A lower bound worked in full for cyanodiazene (HNNCN) with N1–N2 at 2 Å, (4e, 4o)

The model geometry is planar Cs, with these bond lengths in Å: N1–N2 1.20; C–N2 1.36; C–N3 1.16; N1–H 1.03. Angles: N2–C–N3 180°, C–N2–N1 122°, H–N1–N2 107°. Dihedral: C–N2–N1–H 180°. From there N1–N2 is set to 2 Å, the pieces moving rigidly. H is the Coulomb Hamiltonian of 4 electrons in the 4 natural orbitals of a ¹A′ CASSCF/cc-pVDZ solution, with 12 inner orbitals (11 a′, 1 a″) kept full.

Orbitals (Cs labels; main atomic weights):
1 (a′): σ(N1–N2); N2 2p 49%, N1 2p 46%
2 (a″): π(N1–N2); N1 2p 49%, N2 2p 46%
3 (a″): π*(N1–N2); N1 2p 51%, N2 2p 45%
4 (a′): σ*(N1–N2); N1 2p 51%, N2 2p 39%

With E_pq = Σ_σ a†_pσ a_qσ, and leaving out the constant energy of the nuclei and inner orbitals, H = Σ h_pq E_pq + ½ Σ (pq|rs)(E_pq E_rs − δ_qr E_ps). The integrals below, rounded to whole millihartrees (mEh), define this finite model, whose lower bounds say nothing about the continuum. Those not related to them by permutation symmetry are zero.
h₁₁ = −1770, h₂₂ = −1650, h₃₃ = −1608, h₄₄ = −1623, h₁₄ = −8, h₂₃ = −11
(11|11) = 478, (22|22) = 437, (33|33) = 464, (44|44) = 537, (11|22) = 423, (11|33) = 430, (11|44) = 498, (22|33) = 449, (22|44) = 446, (33|44) = 457
(12|12) = 19, (13|13) = 15, (14|14) = 201, (23|23) = 211, (24|24) = 19, (34|34) = 22
(11|14) = 7, (11|23) = 2, (12|34) = −19, (13|24) = −16, (14|22) = −6, (14|23) = −173, (14|33) = −10, (14|44) = −17, (22|23) = 14, (23|33) = 19, (23|44) = 24, (24|34) = 1

Enclose its lowest singlet energy E by a trial state and a certificate short enough to check.

Energy bounds are rounded outwards (lower ones down, upper ones up), and floors on eigenvalues and the certificate's constant are rounded down. Gaps come from the printed energies.

The determinant Φ with occupations |2200⟩ has E₀ = 2h₁₁ + 2h₂₂ + (11|11) + (22|22) + 4(11|22) − 2(12|12) = −4271. These orthogonal functions have its spin:
E₃₂²Φ/2, with coupling to Φ (23|23) = 211, lies −2h₂₂ + 2h₃₃ − (22|22) + (33|33) − 4(11|22) + 4(11|33) + 2(12|12) − 2(13|13) = 147 above it
E₄₁²Φ/2, with coupling to Φ (14|14) = 201, lies −2h₁₁ + 2h₄₄ − (11|11) + (44|44) − 4(11|22) + 4(22|44) + 2(12|12) − 2(24|24) = 445 above it
E₃₁²E₄₂²Φ/4, with coupling to Φ 0
E₃₂E₄₁Φ, with squared norm 4 and coupling to Φ −2(13|24) + 4(14|23) = −660
On Φ and these, H − E₀ has the lower triangle [0; 211, 147; 201, 0, 445; 0, 201, 211, 594; −660, −654, −654, −660, 2790]. The coefficients 1, −0.59, −0.32, 0.28, 0.07 give E ≤ −4271 − 359.8147/1.5485 ≤ −4503.36. Full CI, which is numerically exact, gives E ≤ −4517.732, so the correlation energy E₀ − E is 246.732 mEh.

On 4 electrons, H is a sum over pairs of K = (h + h′)/3 + v, where h and h′ act on the pair's two electrons and v is their repulsion. A singlet has on average 3 singlet and 3 triplet pairs. Each costs at least K's lowest eigenvalue for its spin (the D condition). The normalized pair 11 has 2×(−1770)/3 + 478 = −702.0, and 12 has (−1770 − 1650)/3 + 423 ± 19. Here are K's blocks, as rounded lower triangles, each with a floor on its eigenvalues that was proved by exact elimination.
Singlet 11, 14, 22, 23, 33, 44: [−702.0; 6.1, −432.0; 19.0, 0, −663.0; 0, −35.0, 14.6, −426.0; 15.0, 0, 211.0, 21.7, −608.0; 201.0, −27.8, 19.0, 1.4, 22.0, −545.0] ≥ −849.9
Singlet 12, 13, 24, 34: [−698.0; −1.7, −681.0; −8.7, −192.0, −626.0; −189.0, −12.7, 21.3, −598.0] ≥ −849.2
Triplet 12, 13, 24, 34: [−736.0; −1.7, −711.0; 8.7, 154.0, −664.0; 157.0, 12.7, 19.3, −642.0] ≥ −854.5
Triplet 14, 23: [−834.0; −3.0, −848.0] ≥ −848.7
So E ≥ −3×849.9 − 3×854.5 = −5113.2, a gap of 241% of the correlation energy.

Holes give the Q condition. The full shell has the Fock elements F₁₁ = −1770 + 478 + 2×423 − 19 + 2×430 − 15 + 2×498 − 201 = 1175, F₂₂ = −1650 + 437 + 2×423 − 19 + 2×449 − 211 + 2×446 − 19 = 1174, F₃₃ = −1608 + 464 + 2×430 − 15 + 2×449 − 211 + 2×457 − 22 = 1280, F₄₄ = −1623 + 537 + 2×498 − 201 + 2×446 − 19 + 2×457 − 22 = 1474, F₁₄ = −50 and F₂₃ = 73, and the energy tr(h + F) = −1548. Its 4 holes have −F for h and the same repulsion, and form 3 singlet and 3 triplet pairs.
Singlet 11, 14, 22, 23, 33, 44: [−305.3; 33.5, −184.0; 19.0, 0, −345.7; 0, −35.0, −14.6, −158.0; 15.0, 0, 211.0, −7.5, −389.3; 201.0, −0.5, 19.0, 1.4, 22.0, −445.7] ≥ −591.0
Singlet 12, 13, 24, 34: [−341.0; −22.3, −373.3; 10.7, −192.0, −417.7; −189.0, 6.7, 0.7, −439.0] ≥ −589.0
Triplet 12, 13, 24, 34: [−379.0; −22.3, −403.3; −10.7, 154.0, −455.7; 157.0, −6.7, −1.3, −483.0] ≥ −596.8
Triplet 14, 23: [−586.0; −3.0, −580.0] ≥ −587.3
So E ≥ −1548 − 3×591.0 − 3×596.8 = −5111.4, a gap of 241%.

Subtracting squares first does better. Let γ_pq = ⟨E_pq⟩ and Γ_pq,rs = Σ_στ ⟨a†_pσ a†_qτ a_sτ a_rσ⟩ = Γ_qp,sr = Γ_rs,pq in a real state, so that ⟨H⟩ = Σ h_pq γ_pq + ½ Σ (pr|qs) Γ_pq,rs. ‖B‖² is ⟨B†B⟩ summed over any spin components, and P†_pq = a†_p↑a†_q↓ + a†_q↑a†_p↓ (one term if p = q).
s₁ = ‖E₁₄ − 0.72E₂₃ − 0.64E₃₂ + 0.49E₄₁‖² = 0.2401γ₁₁ + 0.4096γ₂₂ + 0.5184γ₃₃ + γ₄₄ + 1.2401Γ₁₄,₄₁ + 0.928Γ₂₃,₃₂ + 0.98Γ₁₁,₄₄ − 1.9856Γ₁₂,₄₃ − 2.0672Γ₁₃,₄₂ + 0.9216Γ₂₂,₃₃
s₂ = ‖P†₁₂ − 0.56P†₁₃ − 0.39P†₃₄‖² = 2.9314 − 1.3136γ₁₁ − γ₂₂ − 0.4657γ₃₃ − 0.1521γ₄₄ − 0.4368γ₁₄ + 1.12γ₂₃ + Γ₁₂,₁₂ + Γ₁₂,₂₁ + 0.3136Γ₁₃,₁₃ + 0.3136Γ₁₃,₃₁ + 0.1521Γ₃₄,₃₄ + 0.1521Γ₃₄,₄₃ − 1.12Γ₁₂,₁₃ − 1.12Γ₁₂,₃₁ − 0.78Γ₁₂,₃₄ − 0.78Γ₁₂,₄₃ + 0.4368Γ₁₃,₃₄ + 0.4368Γ₁₃,₄₃
s₃ = ‖P†₂₂ + 0.53P†₃₃ + 0.31P†₁₁ + 0.18P†₄₄‖² = 1.4094 − 0.0961γ₁₁ − γ₂₂ − 0.2809γ₃₃ − 0.0324γ₄₄ + 0.04805Γ₁₁,₁₁ + 0.5Γ₂₂,₂₂ + 0.14045Γ₃₃,₃₃ + 0.0162Γ₄₄,₄₄ + 0.31Γ₁₁,₂₂ + 0.1643Γ₁₁,₃₃ + 0.0558Γ₁₁,₄₄ + 0.53Γ₂₂,₃₃ + 0.18Γ₂₂,₄₄ + 0.0954Γ₃₃,₄₄
s₄ = ‖P†₁₁ + 0.46P†₁₄ + 0.34P†₄₄‖² = 1.5388 − 1.2116γ₁₁ − 0.3272γ₄₄ − 1.2328γ₁₄ + 0.5Γ₁₁,₁₁ + 0.2116Γ₁₄,₁₄ + 0.2116Γ₁₄,₄₁ + 0.0578Γ₄₄,₄₄ + 0.92Γ₁₁,₁₄ + 0.34Γ₁₁,₄₄ + 0.3128Γ₁₄,₄₄
s₅ = ‖E₁₃ + 0.61E₁₂ − 0.25E₄₂‖² = 0.4346γ₂₂ + γ₃₃ + 1.22γ₂₃ + 0.3721Γ₁₂,₂₁ + Γ₁₃,₃₁ + 0.0625Γ₂₄,₄₂ − 0.305Γ₁₂,₂₄ + 1.22Γ₁₂,₃₁ − 0.5Γ₁₂,₃₄
s₆ = ‖E₃₄ − 0.94E₂₄ − 0.44E₂₁ + 0.23E₃₁‖² = 0.2465γ₁₁ + 1.8836γ₄₄ + 1.2872γ₁₄ + 0.1936Γ₁₂,₂₁ + 0.0529Γ₁₃,₃₁ + 0.8836Γ₂₄,₄₂ + Γ₃₄,₄₃ + 0.8272Γ₁₂,₂₄ − 0.2024Γ₁₂,₃₁ − 0.4324Γ₁₂,₃₄ − 0.88Γ₁₃,₂₄ + 0.46Γ₁₃,₃₄ − 1.88Γ₂₄,₄₃
s₇ = ‖E₂₄ − 0.93E₂₁ + 0.58E₃₄ − 0.22E₃₁‖² = 0.9133γ₁₁ + 1.3364γ₄₄ − 2.1152γ₁₄ + 0.8649Γ₁₂,₂₁ + 0.0484Γ₁₃,₃₁ + Γ₂₄,₄₂ + 0.3364Γ₃₄,₄₃ − 1.86Γ₁₂,₂₄ + 0.4092Γ₁₂,₃₁ − 0.44Γ₁₂,₃₄ − 1.0788Γ₁₃,₂₄ − 0.2552Γ₁₃,₃₄ + 1.16Γ₂₄,₄₃
s₈ = ‖E₂₃ + 0.81E₁₄ + 0.14E₃₂ − 0.01E₄₁‖² = 0.0001γ₁₁ + 0.0196γ₂₂ + γ₃₃ + 0.6561γ₄₄ + 0.6562Γ₁₄,₄₁ + 1.0196Γ₂₃,₃₂ − 0.0162Γ₁₁,₄₄ + 0.2068Γ₁₂,₄₃ + 1.6172Γ₁₃,₄₂ + 0.28Γ₂₂,₃₃

In ⟨H⟩ − 165s₁ − 15.3s₂ − 47s₃ − 37.4s₄ − 14.1s₅ − 14s₆ − 2s₇ − 5s₈, these coefficients change:
constant: −2.9314×15.3 − 1.4094×47 − 1.5388×37.4 ≥ −168.65
γ₁₁: −1770 − 0.2401×165 + 1.3136×15.3 + 0.0961×47 + 1.2116×37.4 − 0.2465×14 − 0.9133×2 − 0.0001×5 ≈ −1744.97
γ₂₂: −1650 − 0.4096×165 + 15.3 + 47 − 0.4346×14.1 − 0.0196×5 ≈ −1661.51
γ₃₃: −1608 − 0.5184×165 + 0.4657×15.3 + 0.2809×47 − 14.1 − 5 ≈ −1692.31
γ₄₄: −1623 − 165 + 0.1521×15.3 + 0.0324×47 + 0.3272×37.4 − 1.8836×14 − 1.3364×2 − 0.6561×5 ≈ −1804.24
γ₁₄: −16 + 0.4368×15.3 + 1.2328×37.4 − 1.2872×14 + 2.1152×2 ≈ 23
γ₂₃: −22 − 1.12×15.3 − 1.22×14.1 ≈ −56.34
Γ₁₁,₁₁: 239 − 0.04805×47 − 0.5×37.4 ≈ 218.04
Γ₁₂,₁₂: 423 − 15.3 = 407.7
Γ₁₂,₂₁: 19 − 15.3 − 0.3721×14.1 − 0.1936×14 − 0.8649×2 ≈ −5.99
Γ₁₃,₁₃: 430 − 0.3136×15.3 ≈ 425.2
Γ₁₃,₃₁: 15 − 0.3136×15.3 − 14.1 − 0.0529×14 − 0.0484×2 ≈ −4.74
Γ₁₄,₁₄: 498 − 0.2116×37.4 ≈ 490.09
Γ₁₄,₄₁: 201 − 1.2401×165 − 0.2116×37.4 − 0.6562×5 ≈ −14.81
Γ₂₂,₂₂: 218.5 − 0.5×47 = 195
Γ₂₃,₃₂: 211 − 0.928×165 − 1.0196×5 ≈ 52.78
Γ₂₄,₄₂: 19 − 0.0625×14.1 − 0.8836×14 − 2 ≈ 3.75
Γ₃₃,₃₃: 232 − 0.14045×47 ≈ 225.4
Γ₃₄,₃₄: 457 − 0.1521×15.3 ≈ 454.67
Γ₃₄,₄₃: 22 − 0.1521×15.3 − 14 − 0.3364×2 ≈ 5
Γ₄₄,₄₄: 268.5 − 0.0162×47 − 0.0578×37.4 ≈ 265.58
Γ₁₁,₁₄: 14 − 0.92×37.4 ≈ −20.41
Γ₁₁,₂₂: 19 − 0.31×47 = 4.43
Γ₁₁,₃₃: 15 − 0.1643×47 ≈ 7.28
Γ₁₁,₄₄: 201 − 0.98×165 − 0.0558×47 − 0.34×37.4 + 0.0162×5 ≈ 24.04
Γ₁₂,₁₃: 4 + 1.12×15.3 ≈ 21.14
Γ₁₂,₂₄: 0.305×14.1 − 0.8272×14 + 1.86×2 ≈ −3.56
Γ₁₂,₃₁: 1.12×15.3 − 1.22×14.1 + 0.2024×14 − 0.4092×2 ≈ 1.95
Γ₁₂,₃₄: −32 + 0.78×15.3 + 0.5×14.1 + 0.4324×14 + 0.44×2 ≈ −6.08
Γ₁₂,₄₃: −346 + 1.9856×165 + 0.78×15.3 − 0.2068×5 ≈ −7.48
Γ₁₃,₂₄: −38 + 0.88×14 + 1.0788×2 ≈ −23.52
Γ₁₃,₃₄: −0.4368×15.3 − 0.46×14 + 0.2552×2 ≈ −12.61
Γ₁₃,₄₂: −346 + 2.0672×165 − 1.6172×5 ≈ −13
Γ₁₃,₄₃: −20 − 0.4368×15.3 ≈ −26.68
Γ₁₄,₄₄: −34 − 0.3128×37.4 ≈ −45.7
Γ₂₂,₃₃: 211 − 0.9216×165 − 0.53×47 − 0.28×5 ≈ 32.63
Γ₂₂,₄₄: 19 − 0.18×47 = 10.54
Γ₂₄,₄₃: 2 + 1.88×14 − 1.16×2 = 26
Γ₃₃,₄₄: 22 − 0.0954×47 ≈ 17.52
Sharing each, unrounded, among its equal moments gives new integrals, and a new K.
Singlet 11, 14, 22, 23, 33, 44: [−727.23; −9.01, −707.79; 4.43, 0, −717.67; 0, −35.00, 6.52, −616.16; 7.28, 0, 32.63, 13.59, −677.41; 24.04, −26.89, 10.54, 1.41, 17.52, −671.67] ≥ −736.29
Singlet 12, 13, 24, 34: [−733.78; 2.15, −725.29; −3.95, −18.26, −705.50; −6.78, −15.81, 27.61, −705.84] ≥ −736.29
Triplet 12, 13, 24, 34: [−721.81; 0.20, −715.82; 0.39, −5.26, −713.00; 0.70, 3.20, 1.61, −715.84] ≥ −721.92
Triplet 14, 23: [−678.17; −3.00, −721.72] ≥ −721.93
So E ≥ −168.65 − 3×736.29 − 3×721.93 = −4543.31, a gap of 10%, and with the short trial state −4543.31 ≤ E ≤ −4503.36.

What each square buys, with the weights optimized afresh each time:
square | E ≥ with those up to it | E ≥ with all but it
s₁ | −4595.9 | −5104
s₂ | −4582.7 | −4570.9
s₃ | −4574.3 | −4566.8
s₄ | −4567.5 | −4570.8
s₅ | −4561.2 | −4563.6
s₆ | −4545.1 | −4561.2
s₇ | −4544.8 | −4544.9
s₈ | −4542.5 | −4544.8

A semidefinite program over all squares of aa, a†a† and a†a (DQG) certifies −4523.89 (a gap of 2.5%, in 0.02 s). Adding T1 and T2′, the sums of two squares of cubic operators whose three-electron terms cancel, gives −4518.989 (a gap of 0.51%, in 0.06 s).